Relaxation rate of a birth–death process with cooperatively repressed production

A count n = 0, 1, 2, … rises by one at rate b(n) = 100/(n² + 9) (cooperatively repressed production) and falls by one at rate d(n) = 0.1n(n + 4) + 0.5n²/(n² + 16) (recombination with an excess partner + sigmoidal predation). Bound the generator's gap Δ, with no cut-off on n.

Bounds are rounded outwards (lower ones down, upper ones up), and the constant B in Hardy's inequality is rounded up. Percentages come from the printed bounds.

For any observable f, the differences f(n+1) − f(n) decay under a tridiagonal matrix whose row n is −d(n), a(n) = b(n) + d(n+1), −b(n+1). Constants drop out, so its lowest level is Δ. A positive trial vector with successive ratios v(n) gives Chen's Barta-type bound Δ ≥ inf κ(n), κ = a(n) − d(n)/v(n−1) − b(n+1)v(n).
With v = 1, κ runs 251/153, 3.08, 3.12, 2.73, 2.41, 2.26, …. Its least value is at n = 0, so Δ ≥ 251/153.

From π(n+1)/π(n) = b(n)/d(n+1), the equilibrium π runs 0.00036, 0.0075, 0.058, 0.196, 0.315, 0.262, 0.122, 0.033, 0.0058, …, with median 4. Hardy's inequality gives Δ ≥ 1/(4B), where B is the largest product of a tail's probability and the resistance Σ1/(πb) between it and the median. From the unrounded π, the largest on each side are 0.2614 × 0.9203 for n ≤ 3 and 0.1614 × 2.091 for n ≥ 6. So Δ ≥ 1/(4 × 0.338) ≥ 0.739.

To force κ ≥ x, take p(n) = b(n+1)v(n) from the pivots p(n) = a(n) − x − b(n)d(n)/p(n−1). Long values of b, d and a are shown to five digits, but used unrounded:
n | b | d | a | p at x = 2.51, rounded down | at 2.52, up
0 | 100/9 | 0 | 1781/153 | 9.13 | 9.121
1 | 10 | 9/17 | 11.3 | 8.21 | 8.2
2 | 100/13 | 1.3 | 3241/325 | 6.244 | 6.233
3 | 50/9 | 2.28 | 1621/180 | 4.466 | 4.454
4 | 4 | 3.45 | 361/41 | 3.204 | 3.187
5 | 50/17 | 197/41 | 4105/442 | 2.366 | 2.334
6 | 20/9 | 165/26 | 1205/117 | 1.828 | 1.737
7 | 50/29 | 105/13 | 340/29 | 1.596 | 1.188
8 | 100/73 | 10 | 13.487 | 2.394 | −0.5634
9 | 10/9 | 5877/485 | 8113/522 | – | –
As p(8) ≥ 2b(9), continue with v = 2. Then κ(9 + j) − 2.51 is at least a ratio of polynomials with no negative coefficient, so Δ ≥ 2.51. The pivot −0.5634 shows that a finite block has a level at or below 2.52, so Δ ≤ 2.52.

The same two tests, with x optimized:
pivots kept | tail v | Δ ≥ | Δ ≤ | width over the best upper bound | seconds
2 | 21/20 | 2.37 | 9.17 | 270% | 0.5
3 | 11/10 | 2.433 | 6.92 | 178% | 0.6
5 | 10/9 | 2.477 | 3.70 | 49% | 0.5
6 | 11/10 | 2.489 | 2.97 | 19% | 0.5
8 | 51/50 | 2.51511 | 2.540 | 0.99% | 0.5
9 | 51/50 | 2.51521 | 2.5183 | 0.12% | 0.5
11 | 1 | 2.51528 | 2.51530 | <0.001% | 0.5

So 2.51528 ≤ Δ ≤ 2.51530, a width of under 0.001% of the upper bound. Hardy reaches 29% of that bound, and v = 1 reaches 65%. The test function n has ⟨b⟩/Var n ≈ 3.98/1.57, about 1.01 times that bound (uncertified).